Six protons and six neutrons in the 0f7/2 shell with a schematic force: bounds on the lowest I = 0, T = 0 level

Six protons and six neutrons occupy one j = 7/2 orbit, a finite basis of 16 states. In MeV,
H = 3 n₀ + n₁ + n₂ − n₃ + 3 n₄ − 2 n₅ − 3 n₆ − 3 n₇,
where n_J counts the pairs of angular momentum J = 0, …, 7 (isospin 1 for even J, 0 for odd). Bound E, the lowest of the three levels with total spin I = 0 and isospin T = 0.

Bounds are rounded outwards (lower ones down, upper ones up). Gaps and percentages come from the printed numbers.

⟨H⟩ depends only on the mean n_J ≥ 0, so minimizing it under any conditions that every state obeys bounds E from below. There are 12·11/2 = 66 pairs, so E ≥ 66·(−3) = −198. Written as a sum over pairs, T² fixes Y = n₀ + n₂ + n₄ + n₆ at T(T + 1)/2 + 3·12·10/8 = 45. Likewise I² fixes X = 2 n₁ + 6 n₂ + 12 n₃ + 20 n₄ + 30 n₅ + 42 n₆ + 56 n₇ at I(I + 1) + 12·10·j(j + 1) = 1890. These sum rules give −128.00, at n₂ = 7, n₃ = 21 and n₆ = 38.

The square of the rank-k multipole operator (k = 2, …, 7) can't be negative. Recoupled into pairs, it is G_k = 12 + 2 Σ R_k(J) n_J ≥ 0, with R_k(J) = −8(−1)^J{7/2 7/2 J; 7/2 7/2 k} (a 6j symbol). The isovector one (k ≥ 1) is G′_k = 36 + 2 (Σ_(J even) − 3 Σ_(J odd)) R_k(J) n_J ≥ 0. The four holes form pairs too. In a channel of w = 2J + 1 (singlet) or 3(2J + 1) (triplet) states, reordering the operators counts h_J = n_J + w(1 − 2·12/16) ≥ 0 of them, so n₀ ≥ 3/2, n₁ ≥ 3/2, n₂ ≥ 15/2, n₃ ≥ 7/2, n₄ ≥ 27/2, n₅ ≥ 11/2, n₆ ≥ 39/2 and n₇ ≥ 15/2. The SO(5) quasi-spin Casimir gives n₀ = [(12 − v)(10 − v)/4 + t(t + 1)]/8 at seniority v and reduced isospin t. State counting allows (v, t) = (0, 0) and (4, 0), with n₀ = 15/4 and 3/2, so n₀ ≤ 15/4.

Of these 22 inequalities the minimum violates eleven. Each step imposes the violated one that raises the bound most. Only the closest runners-up are named, and bounds come from the unrounded minima.
1. Imposing n₄ ≥ 27/2 gives E ≥ −77.50, at n₃ = 37/2, n₄ = 27/2, n₅ = 5/2 and n₆ = 63/2. In its place, G₃ (which was −11) would give −98.91, n₇ ≥ 15/2 would give −106.34 and G₄ (which was −36) would give −109.00.
2. Imposing n₇ ≥ 15/2 gives E ≥ −58.34, at n₂ = 95/12, n₃ = 27/2, n₄ = 27/2, n₆ = 283/12 and n₇ = 15/2. In its place, n₂ ≥ 15/2 would give −62.50, G₂ (which was −19) would give −63.40 and G₄ (which was −20) would give −66.73.
3. G₄ = 12 + (1386 n₀ + 506 n₁ − 462 n₂ − 606 n₃ + 154 n₄ + 618 n₅ − 462 n₆ + 98 n₇)/693 is −16.7 there. Imposing G₄ ≥ 0 gives E ≥ −49.97, at n₀ ≈ 6.28, n₂ = 13/22, n₃ = 27/2, n₄ = 27/2, n₆ ≈ 24.63 and n₇ = 15/2. In its place, n₅ ≥ 11/2 would give −52.84.
4. Imposing n₅ ≥ 11/2 gives E ≥ −49.32, at n₀ = 29/11, n₂ = 167/22, n₃ = 8, n₄ = 27/2, n₅ = 11/2, n₆ = 234/11 and n₇ = 15/2. In its place, n₂ ≥ 15/2 would give −49.33.
5. Imposing n₁ ≥ 3/2 gives E ≥ −49.19, at n₀ ≈ 1.73, n₁ = 3/2, n₂ = 181/22, n₃ = 13/2, n₄ = 27/2, n₅ = 11/2, n₆ ≈ 21.54 and n₇ = 15/2. In its place, G′₃ (which was −8.5) would give −49.22.
Now all 22 hold. The linear program's multipliers give a certificate, in which no term after the first is negative in this sector. Using Σ n_J = 66,
H = −7575/154 + (28/9) h₄ + (50/21) h₇ + (1/2) G₄ + (9/77) h₅ + (20/231) h₁ + (284/231) (Y − 45) − (1/9) (X − 1890) ≥ −7575/154.
Leaving out one group at a time, the linear program falls to −63.47 without the hole pairs and to −49.50 without the even-rank G_k, and can spare seniority, the G′_k or the odd-rank G_k.

Trial states in this sector bound E from above. The one of seniority 0, with n_J ≈ 3.75, 1.75, 7.64, 4.08, 13.75, 6.42, 19.86, 8.75, gives E ≤ −40.86. One of greatest G₂, with n_J ≈ 3.00, 2.33, 8.91, 3.66, 13.59, 5.51, 19.50, 9.50, gives E ≤ −40.67. The best I = 0, T = 0 vector in 72 determinants (0.1 s), with n_J ≈ 1.98, 1.96, 8.16, 5.26, 13.59, 6.27, 21.27, 7.51, gives E ≤ −47.32. The best vector's excess of 1.87 MeV over −49.19 comes from the certificate's terms (multiplier times value in the unrounded state), led by (1/2)·2.84 for G₄ (76%), (28/9)·0.0914 for h₄ (15%), (9/77)·0.769 for h₅ (5%) and (20/231)·0.459 for h₁ (2%).

For O of the form a†a†a† (T1) or a†a†a (T2), the three-body terms of O†O + OO† ≥ 0 cancel, which leaves 37 matrix conditions on the n_J, of size ≤ 8. Step 5 violates nine, above all T2 at rank 9/2 and isospin 1/2. That one implies 124 n₀ + 211 n₁ − 27 n₂ − 82 n₃ + 28 n₄ + 57 n₅ − 31 n₆ + 16 n₇ ≥ 0, where step 5 has −80, and this cut alone gives −49.15. With all 37, a minimum (uncertified) has n_J ≈ 1.50, 1.99, 8.56, 5.61, 13.50, 5.90, 21.44, 7.50.
conditions | E ≥ | gap | time
sum rules | −128.00 | 1345% | <1 ms
linear program | −49.19 | 31% | 4 ms
+ T1 | −49.19 | 31% | 30 ms
+ T2 | −48.67 | 23% | 70 ms
Gaps to the upper bound are shares of the 6 MeV spread of the pair energies. So −48.67 ≤ E ≤ −47.32 MeV, with the lower bound from the T2 row, whose own certificate isn't printed.

Nearby spins have these numbers of levels, two lower bounds and upper bound.
I | levels | linear program | + T1, T2 | E ≤
0 | 3 | −49.19 | −48.67 | −47.32
2 | 4 | −49.86 | −49.32 | −47.33
3 | 2 | −50.49 | −49.96 | −44.06
4 | 5 | −51.42 | −50.82 | −49.42
5 | 2 | −52.49 | −51.88 | −48.13
6 | 5 | −53.82 | −53.10 | −51.95
7 | 2 | −54.62 | −54.38 | −50.79
8 | 3 | −55.50 | −55.37 | −53.01
A further trial vector, of unrestricted spin, puts the lowest T = 0 level at or below −59.03. Run on all 11 possible spins, listed or not, the linear program proves that it has I = 12, the least bound among the rest being −57.27 at I = 10.